Temple's inequality by Wick ordering in two dimensions

(a) A particle in two dimensions has H = −∇² + V with V = x⁴/10 + x²y²/4 + y² (ħ²/2m = 1). E₀ is its lowest energy. Enclose E₀ from the mean and variance of H in a Gaussian.
(b) As in (a), with V = x⁴/10 + x²y²/4 + 4x² + y².

Bounds are rounded outwards (lower ones down, upper ones up), and energy variances are rounded up. Gaps and percentages come from the rounded numbers as printed.

(a) The ground state is unchanged by every reversal of coordinates that keeps V; let E₁ be the next such level. With V₀ = 4x²/9 + y²,
  V − V₀ = (1/10)(x² − 20/9)² + x²y²/4 − 40/81
V₀'s first such excited state is the one that grows as x² times its Gaussian, at 2/3 + 1 + 4/3 + 4/3 = 13/3, so E₁ ≥ 13/3 − 40/81 > 19/5 = ρ. If E₁ ≥ ρ, then (H − E₀)(H − ρ) ≥ 0, so a state of mean energy η < ρ and variance σ² gives Temple's bounds η − σ²/(ρ − η) ≤ E₀ ≤ η.

If a Gaussian φ² gives x the variance α, the Wick powers :x²: = x² − α, :x³: = x³ − 3αx and :x⁴: = x⁴ − 6αx² + 3α² are orthogonal, with ⟨(:xⁿ:)²⟩ = n!αⁿ. Mixed powers are their products. In them, the constant term of Hφ/φ is η and the rest gives σ².

Take φ = e^(−x²/2 − y²/2), with variances (1/2, 1/2). Then
  Hφ/φ = x⁴/10 + x²y²/4 − x² + 2
    = (1/10):x⁴: + (1/4):x²y²: − (23/40):x²: + (1/8):y²: + 131/80
  σ² = (1/10)²(3/2) + (1/4)²(1/4) + (23/40)²(1/2) + (1/8)²(1/2) ≤ 0.204
with 81% of that from :x²:. So η = 131/80 and E₀ ≥ 131/80 − 0.204/(19/5 − 131/80) > 1.543.

Take φ = e^(−3x²/8 − 13y²/24), with variances (2/3, 6/13). Then
  Hφ/φ = x⁴/10 + x²y²/4 − 9x²/16 − 25y²/144 + 11/6
    = (1/10):x⁴: + (1/4):x²y²: − (49/1040):x²: − (1/144):y²: + 413/260
  σ² = (1/10)²(128/27) + (1/4)²(64/169) + (49/1040)²(8/9) + (1/144)²(72/169) ≤ 0.0731
with 65% of that from :x⁴:. So η = 413/260 and E₀ ≥ 413/260 − 0.0731/(19/5 − 413/260) > 1.555.

So 1.555 ≤ E₀ ≤ 1.589, a gap of 2.2% of the zero-point energy. Numerically (uncertified) E₀ ≈ 1.5783. On the same scale the lower bounds 1.543 and 1.555 miss it by 2.2% and 1.5%, and the upper bounds 1.638 and 1.589 by 3.8% and 0.68%.

(b) With V₀ = 4x² + y²,
  V − V₀ = x⁴/10 + x²y²/4
V₀'s first such excited state is the one that grows as y² times its Gaussian, at 2 + 1 + 2 + 2 = 7, so E₁ ≥ 7 = ρ.

Take φ = e^(−x² − y²/2), with variances (1/4, 1/2). Then
  Hφ/φ = x⁴/10 + x²y²/4 + 3
    = (1/10):x⁴: + (1/4):x²y²: + (11/40):x²: + (1/16):y²: + 61/20
  σ² = (1/10)²(3/32) + (1/4)²(1/16) + (11/40)²(1/8) + (1/16)²(1/2) ≤ 0.0163
with 58% of that from :x²:. So η = 61/20 and E₀ ≥ 61/20 − 0.0163/(7 − 61/20) = 30078/9875 > 3.0458.

So 3.0458 ≤ E₀ ≤ 3.0500, a gap of 0.14% of the zero-point energy. Numerically (uncertified) E₀ ≈ 3.04812. On the same scale the lower bound misses it by 0.076%, and the upper by 0.062%.